Replacing the long-range repulsion in 2,7-naphthoquinodimethane by a short-range lower bound

The molecule is C₁₂H₁₀, with the SMILES [CH2]c1ccc2ccc([CH2])cc2c1. Its 12 carbons, numbered in that order, have one π orbital each, and the 13 bonds are 1–2–…–9, 10–11–12, 2–12, 5–11 and 8–10. The Hamiltonian is H = −t Σ hᵢⱼ + U Σ nᵢ↑nᵢ↓ + Σ Vᵢⱼ(nᵢ − 1)(nⱼ − 1), where hᵢⱼ = Σσ (c†ᵢσ cⱼσ + h.c.) hops along a bond. Here t = 2.4 eV and U = 11.26 eV. The geometry is idealized as flat, with bonds of 1.4 Å, regular rings and radial bonds from the rings. The last sum has each pair of atoms once. At r Å apart, Vᵢⱼ is Ohno's form U/√(1 + (Ur/14.4)²) rounded to 0.01 eV, which at the shortest distances gives 7.59 eV at 1.40 Å, 5.25 eV at 2.425 Å and 4.68 eV at 2.80 Å.

E₀ is the lowest energy of this finite Pariser–Parr–Pople model with 12 π electrons. How much of the repulsion can a short-range model keep, while staying below it as an operator?

Bounds are rounded outwards (lower ones down, upper ones up), and the uniform repulsion W is rounded down. Errors come from the printed numbers.

Up to one-body terms the repulsion is ½Σᵢⱼ Vᵢⱼnᵢnⱼ, with Vᵢᵢ = U. Some of its rows are:
atom 1: 11.26, 7.59, 5.25, 3.67, 3.28, 2.51, 2.20, 2.31, 1.95, 2.87, 3.67, 5.25
atom 2: 7.59, 11.26, 7.59, 5.25, 4.68, 3.28, 2.77, 2.87, 2.31, 3.67, 5.25, 7.59
atom 3: 5.25, 7.59, 11.26, 7.59, 5.25, 3.67, 2.87, 2.77, 2.20, 3.28, 4.68, 5.25
atom 4: 3.67, 5.25, 7.59, 11.26, 7.59, 5.25, 3.67, 3.28, 2.51, 3.67, 5.25, 4.68
atom 5: 3.28, 4.68, 5.25, 7.59, 11.26, 7.59, 5.25, 4.68, 3.28, 5.25, 7.59, 5.25
atom 10: 2.87, 3.67, 3.28, 3.67, 5.25, 4.68, 5.25, 7.59, 5.25, 11.26, 7.59, 5.25

Put xᵢ = nᵢ − 1, so that Σxᵢ = 0; all eigenvalues below are on such neutral vectors. If V − W is positive semidefinite on them, dropping ½x·(V − W)x can only lower the energy. This is Onsager's argument, and it leaves the repulsion W and a one-body potential. The simpler model's ground state, tried in the full H, also gives an upper bound. A uniform on-site W can be as large as V's least eigenvalue, 1.628 eV, whose charge pattern is (0.04, −0.26, 0.22, −0.27, 0.50, −0.27, 0.22, −0.26, 0.04, 0.27, −0.49, 0.27). With W = 1.62 eV, the dropped term's mean in H's numerical ground state is spread over V's eigenvectors as follows.

eigenvalue v | ⟨x²⟩ along it | ½(v − 1.62)⟨x²⟩
1.628 | 0.8121 | 0.003
2.021 | 0.6724 | 0.135
2.624 | 0.5222 | 0.262
2.769 | 0.5640 | 0.324
3.189 | 0.5179 | 0.406
4.880 | 0.3297 | 0.537
4.920 | 0.3085 | 0.509
7.523 | 0.1733 | 0.511
9.804 | 0.1848 | 0.756
12.272 | 0.1423 | 0.758
20.458 | 0.0670 | 0.631

A small semidefinite program then chooses, for each of three ranges, a W that is positive semidefinite on neutral vectors and makes that mean nearly least, and V − W ⪰ 0 is checked exactly after rounding. The table has one entry of each symmetry class where some W isn't 0.

atom or pair | V | W on-site | W up to one bond | W up to two bonds
1 | 11.26 | 5.69 | 4.92 | 8.26
2 | 11.26 | 0.36 | 3.32 | 5.78
3 | 11.26 | 2.52 | 5.25 | 6.25
4 | 11.26 | 2.39 | 4.54 | 5.40
5 | 11.26 | 0.79 | 2.73 | 5.34
10 | 11.26 | 3.45 | 4.47 | 6.26
11 | 11.26 | 0.31 | 4.04 | 5.49
1–2 | 7.59 | 0 | 0.92 | 3.66
2–3 | 7.59 | 0 | 1.08 | 2.63
2–12 | 7.59 | 0 | 1.15 | 2.54
3–4 | 7.59 | 0 | 2.04 | 2.29
4–5 | 7.59 | 0 | 0.59 | 2.18
5–11 | 7.59 | 0 | 1.01 | 1.92
10–11 | 7.59 | 0 | 1.36 | 2.51
1–3 | 5.25 | 0 | 0 | 1.78
1–12 | 5.25 | 0 | 0 | 1.55
2–4 | 5.25 | 0 | 0 | 0.09
2–11 | 5.25 | 0 | 0 | 0.34
3–5 | 5.25 | 0 | 0 | 0.50
3–12 | 5.25 | 0 | 0 | 0.73
4–6 | 5.25 | 0 | 0 | 0.77
4–11 | 5.25 | 0 | 0 | 0.12
5–10 | 5.25 | 0 | 0 | 0.53
10–12 | 5.25 | 0 | 0 | 1.01

Each interacting model's energy is certified by Barta's inequality in Lieb's cone of spin-reflection-positive states, in about 6.3 s. The best determinant found, with Sᶻ = 1, gives −25.087 eV, which is 1.306 eV above the last row's upper bound. Errors are measured from that bound, as shares of this correlation energy.

W | largest eigenvalue of V − W | dropped term's mean in H's state | Σ⟨nᵢ↑nᵢ↓⟩ in the simpler model | E₀ ≥ | E₀ ≤ | lower bound's error
none (Hartree) | 20.46 | 8.312 | degenerate | −36.408 | – | 767%
uniform on-site | 18.84 | 4.832 | 2.53 | −32.083 | −25.265 | 436%
on-site | 17.98 | 3.752 | 2.37 | −30.757 | −25.608 | 334%
up to one bond | 14.00 | 1.807 | 2.28 | −28.386 | −26.163 | 153%
up to two bonds | 7.64 | 0.652 | 2.19 | −27.080 | −26.355 | 53%
all of V | 0.00 | 0.000 | 2.15 | −26.394 | −26.393 | –

Cutting V off in the fluctuations x, while keeping the one-body potential, isn't safe. Taking U alone or U and the bonds' Vᵢⱼ as W leaves least eigenvalues of −9.63 and −11.93 eV in V − W, and gives energies of about −15.254 and −36.548 eV, the first of which is above E₀.